Density-matrix conditions for a 3×3 torus in the attractive Hubbard model

The nine sites have one orbital each, and the 18 bonds are 1–2–3, 4–5–6, 7–8–9, 1–3, 1–4, 1–7, 2–5, 2–8, 3–6, 3–9, 4–6, 4–7, 5–8, 6–9 and 7–9. The Hamiltonian is H = −t Σ hᵢⱼ + U Σ nᵢ↑nᵢ↓, where hᵢⱼ = Σσ (c†ᵢσ cⱼσ + h.c.) hops along a bond. Here t = 1 and U = −6, so energies are in units of t.

We bound E₀, the lowest energy of this finite lattice model with nine electrons and any spin, by minimizing ⟨H⟩ under conditions that every two-electron density matrix obeys. The dual solutions are verified in interval arithmetic.

Bounds are rounded outwards (lower ones down, upper ones up, after a tiny safety margin that can shift even round values). Gaps, gains and their percentages come from the printed numbers.

The one-electron levels are −4, −1 (four times) and 2 (four times), so nine free electrons leave an open shell, with seven in the four orbitals at −1. The best determinant found gives E₀ ≤ −30.015 and a Lanczos vector of spin 1/2 over 15,876 determinants gives E₀ ≤ −31.908, a correlation energy of 1.893.

Averaged over spin rotations and the 72 permutations of the sites that preserve H, the one- and two-electron density matrices have 48 distinct entries, which fix ⟨H⟩ and are tied by ⟨Σnᵢ⟩ = 9 and ⟨c†c(Σnᵢ − 9)⟩ = 0. Condition D asks for ⟨A†A⟩ ≥ 0 for every combination A of products cc, which gives blocks of 45 singlet and 36 triplet pairs. Alone, it lets all 36 electron pairs take the ground state of two electrons with the one-body terms divided by 8. That energy is at least −6.0435 for a singlet and −0.6251 for a triplet, so E₀ ≥ 36×(−6.0435) = −217.5660.

Q does the same for c†c†, and G for c†c less a constant, with 81 charge and 81 spin operators. T1 and T2 ask for ⟨A†A + AA†⟩ ≥ 0 with A made of ccc or of c†cc, in which three-electron terms cancel; T2 has 729 spin-½ and 324 spin-3/2 operators. Symmetry splits the blocks further.

conditions | largest block | seconds | E₀ ≥ | gap/correlation energy
DQ | 17 | 0.07 | −216.001 | 9725%
DG | 25 | 0.2 | −34.437 | 134%
DQG | 25 | 0.2 | −34.389 | 131%
DQG + T1 | 64 | 0.6 | −33.989 | 110%
DQG + T2 terms within a bond | 40 | 0.3 | −34.381 | 131%
DQG + T2 terms on any two sites | 67 | 0.5 | −34.138 | 118%
DQG + T1 + T2 | 196 | 5.2 | −33.709 | 95%
DQG at Sᶻ = ½, without the spin average | 49 | 0.6 | −33.325 | 75%

The optima found violate the missing conditions by these lowest eigenvalues, for A with a unit vector of coefficients over distinct products of spin orbitals.

optimum | Q (singlet, triplet) | G (charge, spin) | T1 (spin ½, 3/2) | T2 (spin ½, 3/2)
D | −0.34, −0.23 | −4.3, −4.9 | −0.86, −0.77 | −4.9, −4.9
DQ | imposed | ≈ 0, −3.5 | −0.50, −0.50 | −3.5, −3.5
DG | −0.20, ≥ 0 | imposed | −0.24, −0.10 | −0.24, −0.11
DQG | imposed | imposed | −0.10, −0.058 | −0.11, −0.075
DQG + T1 | imposed | imposed | imposed | −0.037, −0.026

A most violated T2 operator at the DQG optimum has 0%, 48% and 52% of its weight on one, two and three sites. Of the 0.680 that T1 and T2 gain together, T1 alone brings 59% and T2 within bonds 1%. Taking one block out of DQG lowers its unrounded bound by 181.612 for G's spin block, 0.133 for G's charge block, 0.112 for D's singlets, 0.048 for Q's singlets and 0.011 for D's triplets, and by under 0.001 for Q's triplets. Some of the uncertified optimal moments compare with the symmetry-averaged trial state's as follows.

moment | DQ | DQG | all five | trial state
⟨n₁↑n₁↓⟩ | 4.000 | 0.421 | 0.412 | 0.371
⟨h₁₂⟩ | 0.000 | 0.646 | 0.637 | 0.659
⟨S₁·S₂⟩ | 0.000 | −0.024 | −0.027 | −0.026
natural occupation 4 | 1.000 | 1.540 | 1.522 | 1.555
natural occupation 5 | 1.000 | 1.540 | 1.522 | 1.555
natural occupation 6 | 1.000 | 0.245 | 0.261 | 0.228

As the electron number N varies, the first three rungs give these lower bounds.

N | best determinant | trial spin | E₀ ≤ | DQ | DG | DQG | last gap/correlation energy
5 | −17.551 | 1/2 | −18.588 | −61.822 | −20.554 | −20.554 | 190%
6 | −22.339 | 0 | −23.685 | −91.694 | −24.121 | −24.119 | 32%
7 | −23.809 | 1/2 | −25.398 | −127.500 | −27.635 | −27.618 | 140%
8 | −28.145 | 0 | −30.220 | −169.168 | −31.090 | −31.046 | 40%
9 | −30.015 | 1/2 | −31.908 | −216.001 | −34.437 | −34.389 | 131%
10 | −33.872 | 0 | −36.399 | −175.321 | −37.608 | −37.448 | 42%
11 | −35.805 | 1/2 | −37.376 | −139.473 | −40.212 | −39.542 | 138%